Ground-state bootstrap of a double well coupled to three harmonic modes

On the whole of ℝ⁴, with ħ = 1, H = ½(p_x² + p_y² + p_z² + p_w²) + V and
  V = 0.5(x² − 1)² + 3y² + 3x²y² + 2(z − x²)² + 3w² + x²w².
Bound the ground energy E₀ on both sides.

Bounds, including derived ones, are rounded outwards (lower ones down, upper ones up). Widths and growth factors come from the printed numbers, and keep two significant digits.

Expanded, V = 2.5x⁴ + 3x²y² + x²w² − 4x²z − x² + 3y² + 2z² + 3w² + 0.5. The ground state is invariant under w → −w, y → −y and x → −x. The partial derivatives of V are
  V_x = 10x³ + 6xy² + 2xw² − 8xz − 2x
  V_y = 6x²y + 6y
  V_z = −4x² + 4z
  V_w = 2x²w + 6w
Stationarity, ⟨[H, O]⟩ = 0, gives
  O = xp_x: ⟨p_x²⟩ = 10⟨x⁴⟩ + 6⟨x²y²⟩ + 2⟨x²w²⟩ − 8⟨x²z⟩ − 2⟨x²⟩
  O = yp_y: ⟨p_y²⟩ = 6⟨x²y²⟩ + 6⟨y²⟩
  O = zp_z: ⟨p_z²⟩ = −4⟨x²z⟩ + 4⟨z²⟩
  O = wp_w: ⟨p_w²⟩ = 2⟨x²w²⟩ + 6⟨w²⟩
  O = p_z: −4⟨x²⟩ + 4⟨z⟩ = 0
So E₀ = ⟨ε⟩, with ε = 7.5x⁴ + 9x²y² + 3x²w² − 10x²z − 2x² + 6y² + 4z² + 6w² + 0.5.

Every state has ⟨O†O⟩ ≥ 0, and the ground state also has ⟨O†[H, O]⟩ ≥ 0, as O cannot lower its energy. For O = ∂_x + W, with a polynomial W, these are ⟨P⟩ ≥ 0 and ⟨N⟩ ≥ 0, where
  P = xV_x + W² − W_x, N = ½V_xx − 2WV_x + 0.5|∇W|², and likewise in the other variables.

From below:
  O = ∂_x + 0.5x: P₁ = 10x⁴ + 6x²y² + 2x²w² − 8x²z − 1.75x² − 0.5
  O = ∂_y + 2.4y: P₂ = 6x²y² + 11.76y² − 2.4
  O = ∂_z + 2z − 2x²: P₃ = 4x⁴ − 12x²z + 8z² − 2
  O = ∂_w + 2.4w: P₄ = 2x²w² + 11.76w² − 2.4
  ε − 0.5P₁ − 0.5P₂ − 0.5P₃ − 0.5P₄ = 0.5x⁴ + 3x²y² + x²w² − 1.125x² + 0.12y² + 0.12w² + 4.15
This equals 3.5 + 0.12y² + 3x²y² + 0.12w² + x²w² + vᵀGv, where the positive pivots of G's Gaussian elimination show that it is a sum of squares:
  v = (x², 1), G = [0.5, −0.5625; −0.5625, 0.65], pivots ≈ 0.50, 0.017
Hence E₀ ≥ 3.5.

From above:
  O = ∂_x + 6.7x: N₅ = −134x⁴ − 80.4x²y² − 26.8x²w² + 107.2x²z + 41.8x² + 3y² + w² − 4z + 21.445
  O = ∂_y + 4.2y: N₆ = −50.4x²y² + 3x² − 50.4y² + 11.82
  O = ∂_z + 2z + 0.1x²: N₇ = 0.8x⁴ + 15.2x²z + 0.02x² − 16z² + 4
  O = ∂_w + 3.2w: N₈ = −12.8x²w² + x² − 38.4w² + 8.12
  −ε − 0.0654N₅ − 0.123N₆ − 0.268N₇ − 0.159N₈ + 0.185V_z = 1.0492x⁴ + 2.45736x²y² + 0.78792x²w² − 1.08448x²z − 2.00708x² + 0.003y² + 0.288z² + 0.0402w² + 1.0016z − 5.719443
This equals −6.8 + 0.003y² + 2.45736x²y² + 0.0402w² + 0.78792x²w² + vᵀGv:
  v = (z, x², 1), G = [0.288, −0.54224, 0.5008; −0.54224, 1.0492, −1.00354; 0.5008, −1.00354, 1.080557], pivots ≈ 0.29, 0.028, 0.080
Hence E₀ ≤ 6.8.

Give weight 1 to x, y and w and weight 2 to z and each momentum. Both conditions, for all O up to a total weight, and stationarity, for products of two such O, form a semidefinite program in the moments. Its least and greatest ⟨H⟩ bound E₀, and its duals are checked exactly. The width between the bounds is relative to the zero-point energy, E₀ − min V ≈ 4.62.

constraints | free moments | lower | upper | width | seconds
⟨V⟩ with position moments only | 14 | 0 | none | — | 0.1
weight 2, without ⟨O†[H, O]⟩ ≥ 0 | 13 | 3.56 | none | — | 0.2
weight 2 (15 operators) | 13 | 3.56 | 6.62 | 0.66 | 0.3
weight 3 (40 operators) | 41 | 4.6092 | 4.716 | 0.023 | 0.7
weight 4 (100 operators) | 96 | 4.61565 | 4.61624 | 1.3×10⁻⁴ | 5
weight 5 (216 operators) | 229 | 4.6157571 | 4.6157643 | 1.6×10⁻⁶ | 85

Trial states give E₀ ≤ 4.699 (Hartree product) and E₀ ≤ 4.6157596 (20 oscillator states a variable). The bootstrap's upper bound passes the first at weight 4.

With constraints left out at weight 4, each bound's distance from the opposite end of the best interval, [4.6157571, 4.6157596], grows by the factor in brackets:

restriction | lower | upper
no O above weight 2 mixes variables | 4.568 (×440) | 4.86 (×510)
⟨O†[H, O]⟩ ≥ 0 only to weight 3, stationarity kept | 4.6125 (×30) | 4.713 (×200)
⟨O†O⟩ only to weight 3 | 4.6134 (×22) | 4.6218 (×13)
no O of weight 4 acts on x | 4.6103 (×50) | 4.694 (×160)
no O of weight 4 acts on w | 4.61547 (×2.6) | 4.6197 (×8.2)

The same constraints bound other means. The further columns are uncertified.

mean of | certified at weight 4 | a loose optimum at weight 2, without ⟨O†[H, O]⟩ ≥ 0 | Hartree product state
z | [0.29616, 0.29675] | 1.10 | 0.26
x² | [0.29616, 0.29675] | 1.10 | 0.26
y² | [0.18164, 0.18174] | 0.20 | 0.18
z² | [0.37264, 0.37284] | 1.47 | 0.32
w² | [0.19515, 0.19518] | 0.20 | 0.20
x²y² | [0.04892, 0.04910] | 0 within 10⁻⁴ | 0.047
z²w² | [0.07163, 0.07169] | not fixed | 0.062
y²w² | [0.03554, 0.03558] | not fixed | 0.036
x⁴ | [0.23077, 0.23104] | 1.22 | 0.17

The covariance of x² and y² is in [−0.00502, −0.00469], so they are anticorrelated. O = x + 0.61xz − 0.15x³ − 0.09xy² − 0.04xw² has zero mean, ⟨O[H, O]⟩ ≤ 0.6337 and ⟨O²⟩ ≥ 0.4199, so E₁ − E₀ ≤ 1.510 (diagonalization gives 1.483). The variance of w is at least 0.195, so the dipole sum rule makes its polarizability at least 4 × 0.195² ≥ 0.152.